Magnetization steps of spins 1/2 on a 19-site fragment of the simple cubic lattice

All 19 sites have spin s = 1/2. H = Σ J Sᵢ·Sⱼ over 30 bonds:
J = 1 on 1–3, 1–8, 2–3, 2–5, 2–10, 3–6, 3–11, 4–5, 4–12, 5–6, 5–13, 7–8, 7–10, 7–15, 8–11, 8–16, 9–10, 9–12, 9–17, 10–11, 10–13, 10–18, 12–13, 12–19, 14–15, 14–17, 15–16, 15–18, 17–18, 17–19
Bound the lowest energy E(S) of each total spin. With M the total Sᶻ, which M are provably the ground state's in H − hM?

Bounds on E(S) are rounded outwards (lower ones down, upper ones up), and the largest ε is rounded up. Gaps, steps and percentages come from the printed numbers.

The polarized state has E(19/2) = 30×0.25 = 7.5. A magnon Σ uᵢS⁻ᵢ lowers this by ε if εuᵢ = Σⱼ J sⱼ(uᵢ − uⱼ). Here Σⱼ J sⱼ is 1 on {1,4,6,14,16,19}, 1.5 on {2,7,9,11,13,18}, 2 on {3,5,8,12,15,17} and 3 on {10}, which leads to ε(ε − 1)(ε − 3/2)(ε − 2)(ε³ − (9/2)ε² + 5ε − 9/8)²(ε³ − (9/2)ε² + 6ε − 19/8)²(ε³ − (15/2)ε² + (33/2)ε − 19/2) = 0. The largest ε is the top root of ε³ − (15/2)ε² + (33/2)ε − 19/2, just under 3.8733. Magnons are bosons whose hard cores and SᶻSᶻ repulsion (J > 0) only raise the energy, so E(19/2 − k) ≥ 7.5 − 3.8733k, and ε is the saturation field.

For S = 9/2, split H − 2.7M into solvable pieces and their symmetry images, whose minima add up to a lower bound. S(A) sums the spins on the sites A, and a ⊗ b → c gives the sizes of two spins and of their sum. M′ is a piece's own M:
  0.55 S₃·S(1,2) − 0.825M′ is least at 1/2 ⊗ 1 → 1/2: 0.55×(−1) − 0.825×(1/2) = −0.9625 [12 images]
  0.3 S₃·S(1,6) − 0.45M′ is least at 1/2 ⊗ 1 → 1/2: 0.3×(−1) − 0.45×(1/2) = −0.525; likewise S₅·S(4,6), S₈·S(1,16), S₁₂·S(4,19), S₁₅·S(14,16) and S₁₇·S(14,19)
  0.1 S₁₀·S(2,7) − 0.15M′ is least at 1/2 ⊗ 1 → 1/2: 0.1×(−1) − 0.15×(1/2) = −0.175; likewise S₁₀·S(2,9), S₁₀·S(7,9), S₁₀·S(11,13), S₁₀·S(11,18) and S₁₀·S(13,18)
  0.2 S₁₀·S(2,7,9,11,13,18) is least at 1/2 ⊗ 3 → 5/2: 0.2×(−2) = −0.4
  0.15 S(1,11)·S(3,8) − 0.15M′ is least at 1 ⊗ 1 → 0: 0.15×(−2) − 0.15×0 = −0.3 [6 images]
  0.3 S(2,11)·S(3,10) − 0.3M′ is least at 1 ⊗ 1 → 0: 0.3×(−2) − 0.3×0 = −0.6 [6 images]
Bonds in several pieces get their full J: 0.55 + 0.3 + 0.15 = 1 on 1–3, 2–3; 2×0.3 + 0.2 + 2×0.1 = 1 on 2–10 (and bonds equivalent by symmetry). The pieces' fields total 2×0.825 + 2×0.45 + 0.15 = 2.7 on 1, 4, 6, 14, 16, 19; 2×0.825 + 2×0.3 + 3×0.15 = 2.7 on 2, 7, 9, 11, 13, 18; 2×0.825 + 0.45 + 0.3 + 2×0.15 = 2.7 on 3, 5, 8, 12, 15, 17; 6×0.3 + 6×0.15 = 2.7 on 10. The sum is −12×0.9625 − 6×0.525 − 6×0.175 − 0.4 − 6×0.3 − 6×0.6 = −21.55, so at M = S, E(S) ≥ −21.55 + 2.7S.

A moment bound minimizes ⟨H⟩ requiring only ⟨O†O⟩ ≥ 0 for spin polynomials O of a given degree, and that S² acts as S(S+1) in the moments used. From degree 2 it also uses two facts about a sector's lowest state: ⟨[H, Sᵢ·Sⱼ×Sₖ]⟩ = 0, and ⟨[O, [H, O]]⟩ ≥ 0 for O = Σ c Sᵢ·Sⱼ. At S = 9/2 the sizes are 22 (<0.1 s) and 1064 (5 s) moments. Certified bounds on E(S), with the pieces retuned for each S:
S | multiplets | magnons ≥ | pieces ≥ | degree 1 ≥ | degree 2 ≥ | trial ≤
17/2 | 18 | 3.626 | 3.571 | −11.810 | 3.626 | 3.627
15/2 | 152 | −0.247 | −0.084 | −14.749 | 0.475 | 0.547
13/2 | 798 | −4.120 | −3.500 | −17.337 | −2.461 | −2.310
11/2 | 2907 | −7.994 | −6.584 | −19.577 | −5.099 | −4.882
9/2 | 7752 | −11.867 | −9.400 | −21.469 | −7.359 | −7.109
7/2 | 15,504 | −15.740 | −11.000 | −22.140 | −9.210 | −8.982
5/2 | 23,256 | −19.614 | −11.000 | −21.123 | −10.584 | −10.521
3/2 | 25,194 | −23.487 | −11.000 | −20.082 | −10.196 | −9.946
1/2 | 16,796 | −27.360 | −11.000 | −18.978 | −9.808 | −9.411

Relative to the spectrum's width, about 7.5 + 10.521 = 18.021, the worst gaps to the trial energies are 99.6% for magnons (at S = 1/2), 13% for pieces (at S = 9/2), 86% for degree 1 (at S = 17/2) and 2.2% for degree 2 (at S = 1/2).

M = S is lowest wherever its trial energy − hS is below the lower bound − hS′ of every other spin S′. That proves these steps below saturation:
  M = 5/2 between h = 0 and −9.21 + 10.521 = 1.311
  M = 7/2 between h = −8.982 + 10.584 = 1.602 and −7.359 + 8.982 = 1.623
  M = 15/2 between h = 0.547 + 2.461 = 3.008 and 3.626 − 0.547 = 3.079
  M = 17/2 between h = 3.627 − 0.475 = 3.152 and 7.5 − 3.627 = 3.873
The widest of these, at 5/19 of the full M, spans 34% of the saturation field. With the upper and lower bounds swapped, the same test shows that S = 1/2 and 3/2 are never lowest at any h ≥ 0. The table leaves M = 9/2, 11/2 and 13/2 undecided. The graph is bipartite, so Lieb–Mattis gives S = 5/2 at h = 0 without any numerics.